Counting the levels of NH⁷⁺ under −2.88 at R = 5

An electron in ℝ³ has H = −½Δ − 7/r_A − 1/r_B in atomic units, with A and B fixed 5 apart. How many states, not counting spin, lie below E = −2.88?

Intervals for energies are rounded outwards (lower ends down, upper ends up). The percentage comes from the printed numbers.

The united atom, of charge 8, has n < 10/3 there, or 1 + 4 + 9 = 14 states. Separate atoms, each shifted by the other charge over R, have 1 + 4 + 9 = 14 on A under −67/25 and 0 on B under −37/25. The classical phase space holds 9.29. None of this is a proof.

With ξ = (r_A+r_B)/5, η = (r_B−r_A)/5 and axial angular momentum ±m, 2r_Ar_B(H + 2.88) splits into
X = −∂(ξ²−1)∂ + m²/(ξ²−1) + 36(ξ²−1) − 40ξ and Y = −∂(1−η²)∂ + m²/(1−η²) + 36(1−η²) − 30η.
Its positive prefactor keeps the number of negative directions, so each pair of eigenvalues with αᵢ + βⱼ < 0 is one level under −2.88, whose united-atom name has l = j+m and n = i+l+1. On Laguerre and Legendre series X and Y are diagonal plus squares. Dropping all squares gives αᵢ ≥ 12(2i+m+1) − m²/4 − 430/9 and βⱼ ≥ l(l+1) − 30. Keeping the squares among the first N and L coefficients raises these floors, and setting the other coefficients to zero gives ceilings. That brackets the number of levels at each m:
N | L | m=0 | m=1 | m=2 | m≥3 | states | time
0 | 0 | 0–18 | 0–13 | 0–7 | 0–4 | 0–66 | 1 ms
2 | 3 | 2–13 | 1–7 | 0–2 | 0–1 | 4–33 | 8 ms
3 | 5 | 3–10 | 1–4 | 0–1 | 0 | 5–20 | 10 ms
4 | 7 | 3–7 | 3 | 1 | 0 | 11–15 | 10 ms
5 | 9 | 6 | 3 | 1 | 0 | 14 | 20 ms

Here are the eigenvalues, each certified to a unit in its last place, and the last β with which each α has a negative sum. All of them grow with m, so the first empty m ends the list.
m = 0: α = −30.587, −9.025, 16.578, 45.482, …; β = −16.590, 8.542, 29.404, 37.494, …. −30.587 pairs up to 29.404 (1sσ to 3dσ); −9.025 pairs up to 8.542 (2sσ, 3pσ); 16.578 pairs up to −16.590 (3sσ).
m = 1: α = −20.9, 2.8, 30.2, …; β = −3.1, 20.1, 38.2, …. −20.9 pairs up to 20.1 (2pπ, 3dπ); 2.8 pairs up to −3.1 (3pπ).
m = 2: α = −11.1, 14.7, …; β = 10.6, 31.8, …. −11.1 pairs up to 10.6 (3dδ).
m = 3: α = −1.1, …; β = 24.5, …. No sum is negative.
That makes exactly 6 + 2×(3 + 1) = 14 states.

The last level in is 3sσ, in [−2.88079, −2.88078], and the first out is 4fσ, in [−2.02327, −2.02326]. Phase space was 34% too low.

At R = 2.5, X's last terms become 9(ξ²−1) − 20ξ, and Y's 9(1−η²) − 15η.
m = 0: α = −16.9, −7.0, 6.8, 23.4, …; β = −7.7, 5.6, 14.3, 18.7, …. −16.9 pairs up to 14.3 (1sσ to 3dσ); −7.0 pairs up to 5.6 (2sσ, 3pσ); 6.8 pairs up to −7.7 (3sσ).
m = 1: α = −13.2, −1.0, 14.3, …; β = −0.1, 11.4, 18.8, …. −13.2 pairs up to 11.4 (2pπ, 3dπ); −1.0 pairs up to −0.1 (3pπ).
m = 2: α = −9.2, 4.9, …; β = 7.7, 18.0, …. −9.2 pairs up to 7.7 (3dδ).
m = 3: α = −4.9, …; β = 16.2, …. No sum is negative.
That makes exactly 6 + 2×(3 + 1) = 14 states.

At R = 10, X's last terms become 144(ξ²−1) − 80ξ, and Y's 144(1−η²) − 60η.
m = 0: α = −58.5, −13.0, 36.5, …; β = −34.5, 14.5, 59.5, …. −58.5 pairs up to 14.5 (1sσ, 2pσ); −13.0 pairs up to −34.5 (2sσ).
m = 1: α = −36.8, 10.7, …; β = −9.0, 38.1, …. −36.8 pairs up to −9.0 (2pπ).
m = 2: α = −15.0, …; β = 16.5, …. No sum is negative.
That makes exactly 3 + 2×(1) = 5 states. From R = 5, the list loses 3dδ, 3dπ, 3dσ, 3pπ, 3pσ and 3sσ.